Frustrating spins 1 on a 9-site fragment of the triangular lattice

All 9 sites have spin s = 1. H = Σ J Sᵢ·Sⱼ over 12 bonds:
J = 1 on 1–2, 2–4, 3–6, 4–5, 4–7, 4–8, 5–6, 6–9
J = x on 1–4, 2–5, 5–8, 7–8
As x rises from 0, bound the first point x* at which the ground state's total spin changes.

Bounds are rounded outwards (lower ones down, upper ones up), and the intercepts and slopes of the states' lines are rounded up. Percentages come from the printed bounds.

Write H = A + xB. For x ≤ 0, Lieb–Mattis applies to the sublattices {1,4,6} and {2,3,5,7,8,9}, of spins 3×1 = 3 and 6×1 = 6, so S = 3. Let E be the lowest energy with S = 3, and F that of the other 9 sectors. Certified diagonalization (0.4 s) gives, at x = 0:
S | multiplets | energy ≥ | slope ⟨B⟩ ≤
0 | 232 | −9.222 | 2.288
1 | 603 | −9.689 | 2.764
2 | 750 | −10.094 | 3.136
3 | 672 | −10.468 | 3.493
4 | 468 | −9.697 | 2.837
5 | 258 | −8.039 | 2.459
6 | 111 | −5.152 | 2.550
The 3 sectors left out have energy ≥ −1.434.

Split B into solvable pieces, with S(…) summing spins:
  S₈·S(5,7) ≥ −1×(2 + 1) = −3
  S₁·S₄ ≥ −1×(1 + 1) = −2
  S₂·S₅ ≥ −1×(1 + 1) = −2
So B ≥ −3 − 2 − 2 = −7. By Weyl, F ≥ −10.094 − 7x while E's state at x = 0 gives E ≤ −10.467 + 3.493x, so x* ≥ 0.373/10.493 ≥ 0.0355.

E and F are concave, so they lie above their chords and below their states' lines ⟨A⟩ + x⟨B⟩. The spin holds while one of E's lines is under F's chords, and has changed once one of F's lines is under E's chords. A coarse scan first finds the spin changed at x = 0.5, so start there.
x = 0.5: E ≥ −9.188 with line −9.223 + 0.071x, and F ≥ −9.522 (S = 2) with line −8.837 − 1.366x.
  −10.467 + 3.493x minus F's chord is −0.373 at 0 and 0.8015 at 0.5, so x* ≥ 0.5×0.373/1.1745 ≥ 0.15.
  −8.837 − 1.366x minus E's chord is 1.631 at 0 and −0.332 at 0.5, so x* ≤ 0.5×1.631/1.963 ≤ 0.42.
x = 0.3: E ≥ −9.511 with line −10.312 + 2.675x, and F ≥ −9.437 (S = 2) with line −9.601 + 0.552x.
  [0, 0.3] is safe: at worst, at 0.3, −9.509 < −9.437.
  −10.312 + 2.675x minus F's chord is −0.0725 at 0.3 and 0.5475 at 0.5, so x* ≥ 0.3 + 0.2×0.0725/0.62 ≥ 0.323.
  −9.601 + 0.552x minus E's chord is 0.0756 at 0.3 and −0.137 at 0.5, so x* ≤ 0.3 + 0.2×0.0756/0.2126 ≤ 0.372.
x = 0.4: E ≥ −9.283 with line −9.984 + 1.756x, and F ≥ −9.433 (S = 2) with line −9.261 − 0.427x.
  −10.312 + 2.675x minus F's chord is −0.0725 at 0.3 and 0.191 at 0.4, so x* ≥ 0.3 + 0.1×0.0725/0.2635 ≥ 0.327.
  −9.601 + 0.552x minus E's chord is 0.0756 at 0.3 and −0.0972 at 0.4, so x* ≤ 0.3 + 0.1×0.0756/0.1728 ≤ 0.344.
x = 0.34: E ≥ −9.4085 with line −10.222 + 2.3928x, and F ≥ −9.4228 (S = 2) with line −9.4656 + 0.1261x.
  −10.222 + 2.3928x minus F's chord is −0.06716 at 0.3 and 0.014352 at 0.34, so x* ≥ 0.3 + 0.04×0.06716/0.081512 ≥ 0.3329.
  −9.4656 + 0.1261x minus E's chord is 0.08323 at 0.3 and −0.014226 at 0.34, so x* ≤ 0.3 + 0.04×0.08323/0.097456 ≤ 0.3342.
x = 0.3336: E ≥ −9.424 with line −10.2392 + 2.444x, and F ≥ −9.4238 (S = 2) with line −9.4869 + 0.1894x.
  [0.3, 0.3336] is safe: at worst, at 0.3336, −9.42388 < −9.42380.
  −10.2392 + 2.444x minus F's chord is −0.0000816 at 0.3336 and 0.01456 at 0.34, so x* ≥ 0.3336 + 0.0064×0.0000816/0.0146416 ≥ 0.3336.
  −9.4869 + 0.1894x minus E's chord is 0.00028384 at 0.3336 and −0.014004 at 0.34, so x* ≤ 0.3336 + 0.0064×0.00028384/0.01428784 ≤ 0.3338.

So 0.3336 ≤ x* ≤ 0.3338. The width is 0.060% of the lower end, and Weyl's bound reached 11% of that end. To first order in x, S = 0 would cross at (−9.222 + 10.468)/(3.493 − 2.288) ≈ 1.03. Classical spins start to cant near 0.276. Further diagonalization finds a ground state with S = 2 at x = 0.335 and 0.5; S = 1 at x = 1, 1.5, 2, 3, 5 and 10.